# Onsager's bound, improved by the squares of the random-phase approximation: one C–N π bond and one C–N σ bond of cyanamide with its N1–C bond stretched to 1.55 Å

Cyanamide (CH₂N₂, SMILES NC#N, with its heavy atoms numbered from the left), with its N1–C bond stretched from 1.32 to 1.55 Å. Bond lengths in Å: C–N3 1.15. We keep 4 electrons in 4 localized RHF/6-31G orbitals, and freeze the other 18. Filled in the mean field: 1 = σ(N1–C), 2 = π(C–N3). Empty: 3 = σ*(N1–C), 4 = π*(C–N3).

H = Σ h_pq E_pq + ½ Σ (pq|rs) (E_pq E_rs − δ_qr E_ps), where E_pq = a†_p↑ a_q↑ + a†_p↓ a_q↓. It is defined by these rounded integrals, in millihartree, with h_pq = h_qp and (pq|rs) = (qp|rs) = (rs|pq). Any others are zero.
h11 = −2198, h22 = −1712, h33 = −1397, h44 = −1382, h12 = −4, h13 = 145, h14 = −3, h23 = −2, h24 = −156, h34 = −5
(11|11) = 673, (11|22) = 350, (11|33) = 656, (11|44) = 410, (22|22) = 531, (22|33) = 354, (22|44) = 522, (33|33) = 686, (33|44) = 417, (44|44) = 543
(12|12) = 16, (13|13) = 177, (14|14) = 28, (23|23) = 14, (24|24) = 155, (34|34) = 29
(11|12) = 2, (11|13) = 10, (11|14) = 3, (11|23) = 4, (11|24) = 109, (11|34) = −5, (22|12) = −1, (22|13) = −85, (22|23) = −3, (22|24) = −43, (22|34) = −1, (33|12) = 3, (33|13) = 36, (33|14) = 3, (33|23) = 4, (33|24) = 108, (33|34) = −5, (44|13) = −92, (44|14) = 1, (44|23) = −3, (44|24) = −9, (44|34) = −3
(12|13) = 3, (12|14) = 20, (12|23) = −14, (12|24) = −1, (12|34) = −20, (13|23) = 2, (13|24) = −36, (13|34) = 1, (14|23) = −18, (14|24) = 1, (14|34) = −26, (23|24) = 2, (23|34) = 19, (24|34) = −3

Proved bounds are rounded outwards, the gaps between them come from the printed numbers, and a number after “at most” is rounded up. Means, estimates and other approximate numbers below are rounded one at a time, so a list of them can miss its exact total in the last digit, and one that shows as zero may just be small. The bounds and gains that are used to compare choices come from unrounded coefficients, so a proof with rounded ones can differ from them. Choices that are combined are tuned again together, so their gains do not simply add.

The aim is to bound the lowest energy E of 4 electrons from below, by writing H as nonnegative operators plus a one-electron operator. Write E12 for E_pq with p = 1 and q = 2, n1 = E11, T12 = E12 + E21 and |A|² = A†A.

## The repulsion as a sum of squares

Measure the densities from their mean-field values: δn1 = n1 − 2, δn2 = n2 − 2, δn3 = n3 and δn4 = n4. Let X_pq be δn_p for p = q and T_pq for p < q, and W = ½ Σ (pq|rs) X_pq X_rs, summed over p ≤ q and r ≤ s. Then H − W = Σ h_pq E_pq + J − S. Here J is the mean field's Hartree potential less its Hartree energy, and S = ½ Σ (pr|rq) E_pq is the self-interaction:
J = −3808 + 2046 n1 + 1762 n2 + 2020 n3 + 1864 n4 + 2 T12 − 150 T13 + 6 T14 + 2 T23 + 132 T24 − 12 T34
S = 447 n1 + 358 n2 + 453 n3 + 377.5 n4 + 2 T12 + 3 T13 + 2 T14 + 0.5 T23 − 6.5 T24 − 3 T34

Completing the square in each X in turn (a Cholesky factorization) writes W as a sum of squares of Hermitian operators, whose weights are all positive: δn1 337, δn2 174, δn3 23, δn4 9.6, T12 8.0, T13 54, T14 1.4, T23 0.72, T24 37, T34 1.2. Dropping W, as Onsager did, leaves
H ≥ −3808 − 599 n1 − 308 n2 + 170 n3 + 104.5 n4 − 4 T12 − 8 T13 + T14 − 0.5 T23 − 17.5 T24 − 14 T34
A one-electron operator is least when the lowest eigenvectors of its matrix are filled with two electrons each. Its eigenvalues, rounded down, are −599.2, −308.7, 102.3 and 172.9, so E ≥ −3808 − 2·599.2 − 2·308.7 = −5623.8. Here and below, weights and slacks are shown rounded, but the weights' signs and the bounds on the eigenvalues were checked in exact arithmetic.

## A trial state

H is small enough to diagonalize numerically, so we use the ground state and its energy to choose a short trial state, allowing up to seven configurations and 26 determinants in all. For an upper bound, mix these configurations, where |2200⟩ means a†_1↑ a†_1↓ a†_2↑ a†_2↓ acting on the vacuum, and so on:
φ1 = |2200⟩
φ2 = |2002⟩
φ3 = |0220⟩
φ4 = |↑↓↑↓⟩ − |↑↓↓↑⟩ − |↓↑↑↓⟩ + |↓↑↓↑⟩
φ5 = |0022⟩
The determinant |2200⟩ has the energy −2·2198 − 2·1712 + 673 + 531 + 4·350 − 2·16 = −5248. By the Slater–Condon rules, the lower triangle of ⟨φi|H + 5248|φj⟩ is
φ1: 0
φ2: 155, 888
φ3: 177, 0, 1635
φ4: 108, −8, −8, 4504
φ5: 0, 177, 155, 108, 2529
Take ψ = 100 φ1 − 17 φ2 − 11 φ3 − 2 φ4 + 2 φ5. Then ⟨ψ|H + 5248|ψ⟩ = −497617 and ⟨ψ|ψ⟩ = 10430, so E ≤ −5248 − 497617/10430 ≤ −5295.7.

## Where the slack is

Dropping W treats every X as if it could stay at zero. But in |2200⟩ a transition density T_ia, from an orbital i to an emptier orbital a, has ⟨T_ia²⟩ = n_i − n_a, so the loss should be near ½ Σ (n_i − n_a)(ia|ia) = 177 + 28 + 14 + 155 = 374. The bounds are in fact about 328.1 apart, of which ⟨W⟩ in ψ is 282.9, and 45.2 is the one-electron operator's mean in ψ above its minimum.

## Squares that nearly vanish on the ground state

The de-excitation E_ia gives zero on the mean-field state, so a square built around it wastes little. With a little T_ia added, w E_ia + c T_ia = (w + c) E_ia + c E_ai has the form of an annihilation operator of the random-phase approximation. For any C = Σ c_pq X_pq and w > 0,
|w E_ia + C|²/w = w E_ai E_ia + ½ (T_ia C + C T_ia) + C²/w + ½ [E_ai − E_ia, C].
The two middle terms come out of W. The commutator is a one-electron operator, by [E_pq, E_rs] = δ_qr E_ps − δ_ps E_rq. The first term has to be paid for by the gap between the two orbitals' levels, which are the coefficients of n_i and n_a in the bound on H above. The operator E_ai E_ia is at most 2, and vanishes if a is empty or i is full, so for any split w = u + v with u, v ≥ 0,
2u (2 − n_i) + 2v n_a − w E_ai E_ia ≥ 0.
Subtracting this from H raises level i by 2u and lowers level a by 2v. For an estimate take C = c T_ia alone. It uses up the term ½ K T_ia² of W, where K = (ia|ia), when c + c²/w = K/2, and its commutator c (n_a − n_i) then gains c for each electron that i has more than a. The levels meet when 2w + 2c reaches their gap Δ, which gives c = KΔ/(2K + 2Δ).

| excitation i → a | K | Δ | c | w | estimated gain |
| --- | --- | --- | --- | --- | --- |
| 1 → 3 | 177 | 769 | 72 | 313 | 144 |
| 1 → 4 | 28 | 703.5 | 13.5 | 338 | 27 |
| 2 → 3 | 14 | 478 | 7 | 232 | 14 |
| 2 → 4 | 155 | 412.5 | 56.3 | 150 | 113 |

Excitations that share an orbital have to share its distance from the Fermi level, so begin with the best set that share none, leaving out any that gains under a tenth as much as the largest. That is 1 → 3 and 2 → 4, for an estimated gain of 257. Once T_ia² is used up, W can stay positive only if its other terms with T_ia go too. So each further X_pq enters C with about (ia|pq)/(1 + 2c/w), less whatever any other squares already take of that coupling. Since all the levels have to fit around one Fermi level, we take w and its split into u and v from a numerical optimization of every coefficient, and then tune them to suit this rule for C.

For 1 → 3 take u = 200 and v = 100:
800 − 400 n1 + 200 n3 − 300 E31E13 ≥ 0
|300 E13 + C13|²/300 ≥ 0, with C13 = 70.8 T13 + 11 δn1 − 60 δn2 + 29 δn3 − 63 δn4 + 2 T12 + T23 − 15.9 T24 + T34
½ [E31 − E13, C13] = −70.8 n1 + 70.8 n3 − 0.5 T12 − 9 T13 − 0.5 T14 + T23

For 2 → 4 take u = 54 and v = 73:
216 − 108 n2 + 146 n4 − 127 E42E24 ≥ 0
|127 E24 + C24|²/127 ≥ 0, with C24 = 53.6 T24 + 60 δn1 − 27 δn2 + 60 δn3 − 8 δn4 − 6.8 T13 + T14 + T23 − 2 T34
½ [E42 − E24, C24] = −53.6 n2 + 53.6 n4 − 0.5 T12 + T23 − 9.5 T24 + 0.5 T34

Subtract all these nonnegative operators from H. An exact Cholesky factorization confirms that what remains of W is still a sum of squares. Its terms in the T_ia² are roughly
0.63 T13² + 14 T14² + 7.0 T23² + 0.44 T24²
Dropping it leaves
H ≥ −4824 − 128.2 n1 − 146.4 n2 − 100.8 n3 − 95.1 n4 − 3 T12 + T13 + 1.5 T14 − 2.5 T23 − 8 T24 − 14.5 T34
Its eigenvalues, rounded down, are −148.5, −128.2, −111.1 and −82.9, so E ≥ −4824 − 2·148.5 − 2·128.2 = −5377.4.

The lower bound is at most 81.7 below the upper bound. Evaluating each nonnegative part in ψ shows where that slack lies.

| part | slack |
| --- | --- |
| the bound on E31E13 | 7.9 |
| the square for 1 → 3 | 6.1 |
| the bound on E42E24 | 7.4 |
| the square for 2 → 4 | 8.4 |
| what remains of W | 44.0 |
| the one-electron part | 7.9 |

## What to add next

- A square for another excitation takes its exchange integral out of W, but competes for the same gaps.
- The bound on E_ai E_ia is loose when both electrons have moved from i to a. Squares of pair operators can put that slack to use. A plain square leaves a loss of K − 2c = K²/(K + Δ), which is roughly twice the pair's true correlation energy, so they should win back about half of that.
- Any sum q of the δn is an integer, so q(q + 1) ≥ 0 and q(q − 1) ≥ 0. Subtracting a multiple of the first spends some of W to lower those orbitals' levels, and of the second to raise them, which can leave more room for u and v.
- A leftover term in T_ia lets the one-electron part mix i and a without paying any repulsion. Centring the squares on another density adds that density's potential, which can cancel the term.

With every coefficient optimized numerically, the inequalities used so far would give about −5375.4. The table has a selection of candidates. The last column is how much each candidate would add to that, optimized in the same way (computed, not proved).

| candidate | evidence | gain |
| --- | --- | --- |
| a square for 1 → 4 | what remains of W's T14² term is 27 in ψ, and level 4 is now 33 above level 1 | 11.8 |
| a square for 2 → 3 | what remains of W's T23² term is 13 in ψ, and level 3 is now 46 above level 2 | 13.2 |
| pair squares for 1 → 3 | ½ K²/(K + Δ) ≈ 16.6 | 12.7 |
| pair squares for 2 → 4 | ½ K²/(K + Δ) ≈ 21.2 | 15.8 |
| a downward shift of levels 1 and 3 | now at −128 and −101 | 0.0 |
| an upward shift of levels 1 and 3 | now at −128 and −101 | 0.0 |
| new centres | T24 has the coefficient −8, and level 4 is now 51 above level 2 | 6.8 |

Go through the best candidates in order of gain, keeping each that still adds enough to those already kept, up to three now and two more in a second and last round. What counts as enough is set afresh in each round, from its best gain and the distance to the upper bound. Take pair squares for 2 → 4, a square for 2 → 3 and pair squares for 1 → 3, for a bound of about −5334.5.

After that the others would add: a square for 1 → 4, 14.6; a downward shift of levels 1 and 3, 0.0; an upward shift of levels 1 and 3, 0.0; new centres, 2.2.

Take a square for 1 → 4 as well, for a bound of about −5319.9.

## The improved proof

Start again from Onsager's form of H, with new weights and with operators D in place of the C. The weights are found as before, and the D follow the same rule as the C. With that rule and the rounding, the proof can fall short of the optimized bound.

With the pair operator P_p = a_p↓ a_p↑, the bound on E_ai E_ia still holds after subtracting 2u |P_i†|² + 2v |P_a|². Put in their place 2u |P_i† + t P_a†|² + 2v |P_a + t P_i|², which nearly vanish if −t is near the amplitude for moving the pair from i to a. Since 2 (P_a†P_i + P_i†P_a) = T_ia² − 2 E_ai E_ia + n_a − n_i, 2|P_i|² ≤ n_i and 2|P_a†|² ≤ 2 − n_a, that gives
2u (2 − n_i) + 2v n_a + ½ s (T_ia² + n_a − n_i) + u t² (2 − n_a) + v t² n_i − w E_ai E_ia ≥ 0,
where s = 2 (u + v) t and w = u + v + s. We round u t² and v t² up.

For 1 → 3 take u = 140, v = 73 and s = 63, so that t ≈ 0.15:
566.2 − 309.9 n1 + 174.4 n3 + 31.5 T13² − 276 E31E13 ≥ 0
|276 E13 + D13|²/276 ≥ 0, with D13 = 47.7 T13 + 14 δn1 − 66 δn2 + 33 δn3 − 69 δn4 + 2 T12 + 0.1 T14 + 1.4 T23 − 16 T24
½ [E31 − E13, D13] = −47.7 n1 + 47.7 n3 − 0.7 T12 − 9.5 T13 + T23 + 0.05 T34

For 2 → 4 take u = 37, v = 80 and s = 51, so that t ≈ 0.22:
151.6 − 95.6 n2 + 183.7 n4 + 25.5 T24² − 168 E42E24 ≥ 0
|168 E24 + D24|²/168 ≥ 0, with D24 = 40.7 T24 + 74 δn1 − 34 δn2 + 75 δn3 − 11 δn4 − 9.7 T13 + 0.6 T14 + 1.2 T23 − 2 T34
½ [E42 − E24, D24] = −40.7 n2 + 40.7 n4 − 0.3 T12 + T23 − 11.5 T24 + 0.6 T34

For 2 → 3 take u = 0 and v = 38:
76 n3 − 38 E32E23 ≥ 0
|38 E23 + D23|²/38 ≥ 0, with D23 = 5.1 T23 + 3 δn1 − δn2 + 3 δn3 − 2 δn4 − 8 T12 + 0.2 T13 − 6.2 T14 + 0.3 T24 + 11 T34
½ [E32 − E23, D23] = −5.1 n2 + 5.1 n3 − 0.1 T12 − 4 T13 − 2 T23 − 5.5 T24 + 0.15 T34

For 1 → 4 take u = 41 and v = 0:
164 − 82 n1 − 41 E41E14 ≥ 0
|41 E14 + D14|²/41 ≥ 0, with D14 = 10.2 T14 + 2 δn1 + 2 δn3 + 12 T12 − 6.7 T23 + 0.1 T24 − 15 T34
½ [E41 − E14, D14] = −10.2 n1 + 10.2 n4 − 0.05 T12 + 7.5 T13 + T14 + 6 T24

Subtract all these nonnegative operators from H. An exact Cholesky factorization confirms that what remains of W is still a sum of squares. Its terms in the T_ia² are roughly
0.50 T13² + 0.25 T14² + 0.10 T23² + 0.51 T24²
Dropping it leaves
H ≥ −4689.8 − 149.2 n1 − 166.6 n2 − 133.2 n3 − 130.1 n4 − 2.85 T12 − 2 T13 − 0.5 T23 − 6.5 T24 − 14.8 T34
Its eigenvalues, rounded down, are −168.5, −149.1, −145.3 and −116.3, so E ≥ −4689.8 − 2·168.5 − 2·149.1 = −5325.

The lower bound is at most 29.3 below the upper bound. Evaluating each nonnegative part in ψ shows where that slack lies.

| part | slack |
| --- | --- |
| the bound on E31E13 | 1.2 |
| the square for 1 → 3 | 1.4 |
| the bound on E42E24 | 1.1 |
| the square for 2 → 4 | 1.0 |
| the bound on E32E23 | 1.9 |
| the square for 2 → 3 | 2.9 |
| the bound on E41E14 | 2.0 |
| the square for 1 → 4 | 6.7 |
| what remains of W | 5.0 |
| the one-electron part | 6.1 |

## Result

So −5325.0 ≤ E ≤ −5295.7 is proved for this Hamiltonian. The window is 29.3 millihartree wide, against the 47.7 by which the upper bound lies below the mean-field determinant. Diagonalizing in floating point gives E ≈ −5296.4, which isn't part of the proof.

# The same method for one C–N π bond and one C–N σ bond of cyanamide with its N1–C bond stretched to 2.80 Å

Cyanamide (CH₂N₂, SMILES NC#N, with its heavy atoms numbered from the left), with its N1–C bond stretched from 1.32 to 2.80 Å. Bond lengths in Å: C–N3 1.15. We keep 4 electrons in 4 localized RHF/6-31G orbitals, and freeze the other 18. Filled in the mean field: 1 = σ(N1–C), 2 = π(C–N3). Empty: 3 = σ*(N1–C), 4 = π*(C–N3).

H = Σ h_pq E_pq + ½ Σ (pq|rs) (E_pq E_rs − δ_qr E_ps), where E_pq = a†_p↑ a_q↑ + a†_p↓ a_q↓. It is defined by these rounded integrals, in millihartree, with h_pq = h_qp and (pq|rs) = (qp|rs) = (rs|pq). Any others are zero.
h11 = −1578, h22 = −1598, h33 = −1179, h44 = −1264, h12 = 2, h13 = 282, h24 = −124, h34 = 4
(11|11) = 476, (11|22) = 332, (11|33) = 401, (11|44) = 377, (22|22) = 522, (22|33) = 240, (22|44) = 524, (33|33) = 535, (33|44) = 266, (44|44) = 554
(12|12) = 24, (13|13) = 157, (14|14) = 42, (23|23) = 8, (24|24) = 159, (34|34) = 15
(11|13) = −86, (11|14) = −1, (11|24) = 100, (22|13) = −104, (22|14) = 1, (22|23) = −1, (22|24) = −44, (33|12) = 1, (33|13) = 86, (33|23) = 1, (33|24) = 52, (44|12) = 1, (44|13) = −125, (44|14) = 2, (44|23) = −1, (44|24) = −17
(12|14) = 31, (12|23) = −12, (12|24) = 2, (12|34) = −17, (13|24) = −44, (14|23) = −16, (14|24) = 2, (14|34) = −24, (23|34) = 9, (24|34) = −1

The aim is to bound the lowest energy E of 4 electrons from below, by writing H as nonnegative operators plus a one-electron operator.

## The repulsion as a sum of squares

Measure the densities from their mean-field values: δn1 = n1 − 2, δn2 = n2 − 2, δn3 = n3 and δn4 = n4. Then H − W = Σ h_pq E_pq + J − S.
J = −3324 + 1616 n1 + 1708 n2 + 1282 n3 + 1802 n4 − 380 T13 − 2 T23 + 112 T24
S = 349.5 n1 + 356.5 n2 + 357.5 n3 + 385 n4 + T12 − 18 T13 + 1.5 T14 − 0.5 T23 − 10.5 T24

Completing the square in each X in turn (a Cholesky factorization) writes W as a sum of squares of Hermitian operators, whose weights are all positive: δn1 238, δn2 145, δn3 96, δn4 9.7, T12 12, T13 6.2, T14 0.97, T23 0.88, T24 40, T34 0.39. Dropping W, as Onsager did, leaves
H ≥ −3324 − 311.5 n1 − 246.5 n2 − 254.5 n3 + 153 n4 + T12 − 80 T13 − 1.5 T14 − 1.5 T23 − 1.5 T24 + 4 T34
Its eigenvalues, rounded down, are −368, −246.6, −198.1 and 153, so E ≥ −3324 − 2·368 − 2·246.6 = −4553.2.

## A trial state

H is small enough to diagonalize numerically, so we use the ground state and its energy to choose a short trial state, allowing up to seven configurations and 26 determinants in all. For an upper bound, mix these configurations, where |↑2↓0⟩ means a†_1↑ a†_2↑ a†_2↓ a†_3↓ acting on the vacuum, and so on:
φ1 = |2200⟩
φ2 = |0220⟩
φ3 = |2002⟩
φ4 = |↑2↓0⟩ − |↓2↑0⟩
φ5 = |↑↓↑↓⟩ − |↑↓↓↑⟩ − |↓↑↑↓⟩ + |↓↑↓↑⟩
φ6 = |0022⟩
φ7 = |↑0↓2⟩ − |↓0↑2⟩
The determinant |2200⟩ has the energy −2·1578 − 2·1598 + 476 + 522 + 4·332 − 2·24 = −4074. By the Slater–Condon rules, the lower triangle of ⟨φi|H + 4074|φj⟩ is
φ1: 0
φ2: 157, 521
φ3: 159, 0, 844
φ4: 0, 344, 0, 626
φ5: 120, 20, 20, 138, 1804
φ6: 0, 159, 157, 0, 120, 1311
φ7: 0, 0, −60, 318, −48, 284, 2260
Take ψ = 50 φ1 − 19 φ2 − 9 φ3 + 9 φ4 − 3 φ5 + 4 φ6 − 2 φ7. Then ⟨ψ|H + 4074|ψ⟩ = −302817 and ⟨ψ|ψ⟩ = 3164, so E ≤ −4074 − 302817/3164 ≤ −4169.7.

## Where the slack is

Dropping W treats every X as if it could stay at zero. But in |2200⟩ a transition density T_ia, from an orbital i to an emptier orbital a, has ⟨T_ia²⟩ = n_i − n_a, so the loss should be near ½ Σ (n_i − n_a)(ia|ia) = 157 + 42 + 8 + 159 = 366. The bounds are in fact about 383.5 apart, of which ⟨W⟩ in ψ is 251.2, and 132.3 is the one-electron operator's mean in ψ above its minimum.

## Squares that nearly vanish on the ground state

| excitation i → a | K | Δ | c | w | estimated gain |
| --- | --- | --- | --- | --- | --- |
| 1 → 3 | 157 | 57 | 21 | 8 | 42 |
| 1 → 4 | 42 | 464.5 | 19.3 | 213 | 39 |
| 2 → 3 | 8 | −8 | none | none | none |
| 2 → 4 | 159 | 399.5 | 57 | 143 | 114 |

Excitations that share an orbital have to share its distance from the Fermi level, so begin with the best set that share none, leaving out any that gains under a tenth as much as the largest. That is 1 → 3 and 2 → 4, for an estimated gain of 156. Once T_ia² is used up, W can stay positive only if its other terms with T_ia go too. So each further X_pq enters C with about (ia|pq)/(1 + 2c/w), less whatever any other squares already take of that coupling.

For 1 → 3 take u = 9 and v = 0:
36 − 18 n1 − 9 E31E13 ≥ 0
|9 E13 + C13|²/9 ≥ 0, with C13 = 21.9 T13 − 12 δn1 − 19 δn2 + 16 δn3 − 22 δn4 − 1.6 T24
½ [E31 − E13, C13] = −21.9 n1 + 21.9 n3 − 14 T13

For 2 → 4 take u = 0 and v = 90:
180 n4 − 90 E42E24 ≥ 0
|90 E24 + C24|²/90 ≥ 0, with C24 = 50.3 T24 + 45 δn1 − 24 δn2 + 27 δn3 − 12 δn4 + T12 − 16.2 T13 + T14
½ [E42 − E24, C24] = −50.3 n2 + 50.3 n4 − 0.5 T12 + 0.5 T14 − 6 T24

Subtract all these nonnegative operators from H. An exact Cholesky factorization confirms that what remains of W is still a sum of squares. Its terms in the T_ia² are roughly
0.39 T13² + 21 T14² + 4.0 T23² + 0.80 T24²
Dropping it leaves
H ≥ −3360 − 271.6 n1 − 196.2 n2 − 276.4 n3 − 77.3 n4 + 1.5 T12 − 66 T13 − 2 T14 − 1.5 T23 + 4.5 T24 + 4 T34
Its eigenvalues, rounded down, are −340.1, −208.6, −196 and −77, so E ≥ −3360 − 2·340.1 − 2·208.6 = −4457.4.

The lower bound is at most 287.7 below the upper bound.

| part | slack |
| --- | --- |
| the bound on E31E13 | 2.3 |
| the square for 1 → 3 | 69.6 |
| the bound on E42E24 | 7.5 |
| the square for 2 → 4 | 13.6 |
| what remains of W | 49.0 |
| the one-electron part | 145.6 |
| rounding of the total and of the rows above | 0.1 |

## What to add next

With every coefficient optimized numerically, the inequalities used so far would give about −4456.0. The table has a selection of candidates. The last column is how much each candidate would add to that, optimized in the same way (computed, not proved).

| candidate | evidence | gain |
| --- | --- | --- |
| a square for 1 → 4 | what remains of W's T14² term is 35 in ψ, and level 4 is now 194 above level 1 | 28.7 |
| a square for 2 → 3 | what remains of W's T23² term is 7 in ψ, and level 3 is now 80 below level 2 | 1.3 |
| pair squares for 1 → 3 | ½ K²/(K + Δ) ≈ 57.6 | 0.0 |
| pair squares for 2 → 4 | ½ K²/(K + Δ) ≈ 22.6 | 0.0 |
| an upward shift of levels 1 and 3 | now at −272 and −276 | 34.7 |
| a downward shift of levels 2 and 4 | now at −196 and −77 | 34.8 |
| new centres | T13 has the coefficient −66, and level 3 is now 5 below level 1 | 184.3 |

Take new centres, for a bound of about −4271.7.

After that the others would add: a square for 1 → 4, 16.4; a square for 2 → 3, 2.0; pair squares for 1 → 3, 10.4; pair squares for 2 → 4, 14.0; an upward shift of levels 1 and 3, 0.6; a downward shift of levels 2 and 4, 0.6.

Take a square for 1 → 4 and pair squares for 2 → 4 as well, for a bound of about −4240.2.

## The improved proof

Start again from Onsager's form of H, with new weights and with operators D in place of the C.

For 1 → 3 take u = 25 and v = 0:
100 − 50 n1 − 25 E31E13 ≥ 0
|25 E13 + D13|²/25 ≥ 0, with D13 = 32.7 T13 − 19 δn1 − 31 δn2 + 27 δn3 − 36 δn4 − 3.4 T24
½ [E31 − E13, D13] = −32.7 n1 + 32.7 n3 − 23 T13

For 2 → 4 take u = 0, v = 99 and s = 45, so that t ≈ 0.23:
−17.3 n2 + 220.5 n4 + 22.5 T24² − 144 E42E24 ≥ 0
|144 E24 + D24|²/144 ≥ 0, with D24 = 43.2 T24 + 59 δn1 − 33 δn2 + 37 δn3 − 17 δn4 + T12 − 19.7 T13 + T14 − T34
½ [E42 − E24, D24] = −43.2 n2 + 43.2 n4 − 0.5 T12 + 0.5 T14 + 0.5 T23 − 8 T24

For 1 → 4 take u = 0 and v = 26:
52 n4 − 26 E41E14 ≥ 0
|26 E14 + D14|²/26 ≥ 0, with D14 = 13.5 T14 − δn1 + δn2 + δn4 + 15 T12 + 0.1 T13 − 8 T23 + 0.2 T24 − 12 T34
½ [E41 − E14, D14] = −13.5 n1 + 13.5 n4 − 0.1 T12 + 6 T13 − T14 + 7.5 T24 + 0.05 T34

To recentre, replace each X by X − x in the D and in what remains of W, and each E_ia in its square by E_ia − x_ia/2. These squares stay nonnegative, and the commutators don't change. The x are tuned numerically along with the weights, and x_ia tends to have the opposite sign to the leftover coefficient of T_ia:
−0.32 for δn1, −0.12 for δn2, 0.34 for δn3, 0.1 for δn4, −0.38 for T12, 0.06 for T13, 0.06 for T14, 0.04 for T23, 0.08 for T24, −0.38 for T34
The old squares minus the new ones is linear in the X, and joins the one-electron part. It is Σ (pq|rs) x_pq (X_rs − ½ x_rs) + ½ Σ (w − 2s) x_ia (T_ia − ½ x_ia). That comes to
104.6787 − 15.34 n1 − 44.62 n2 + 60.36 n3 − 46.84 n4 − 0.68 T12 + 63.39 T13 + 0.56 T14 + 0.86 T23 + 1.24 T24 − 0.4 T34

Subtract all these nonnegative operators from H. An exact Cholesky factorization confirms that what remains of W is still a sum of squares. Its terms in the T_ia² are roughly
0.33 T13² + 0.48 T14² + 1.5 T23² + 0.38 T24²
Dropping it leaves
H ≥ −3319.3213 − 230.64 n1 − 230.62 n2 − 226.84 n3 − 223.04 n4 + 0.92 T12 + 0.39 T13 − 0.44 T14 − 1.14 T23 + 0.24 T24 + 3.55 T34
Its eigenvalues, rounded down, are −232.1, −229.9, −228.5 and −220.9, so E ≥ −3319.3213 − 2·232.1 − 2·229.9 = −4243.3213.

The lower bound is at most 73.7 below the upper bound.

| part | slack |
| --- | --- |
| the bound on E31E13 | 6.4 |
| the square for 1 → 3 | 25.6 |
| the bound on E42E24 | 2.3 |
| the square for 2 → 4 | 2.8 |
| the bound on E41E14 | 3.6 |
| the square for 1 → 4 | 14.1 |
| what remains of W | 15.5 |
| the one-electron part | 3.4 |

## Result

So, rounding outwards, −4243.4 ≤ E ≤ −4169.7 is proved for this Hamiltonian. The window is 73.7 millihartree wide, against the 95.7 by which the upper bound lies below the mean-field determinant. Diagonalizing in floating point gives E ≈ −4172.3, which isn't part of the proof.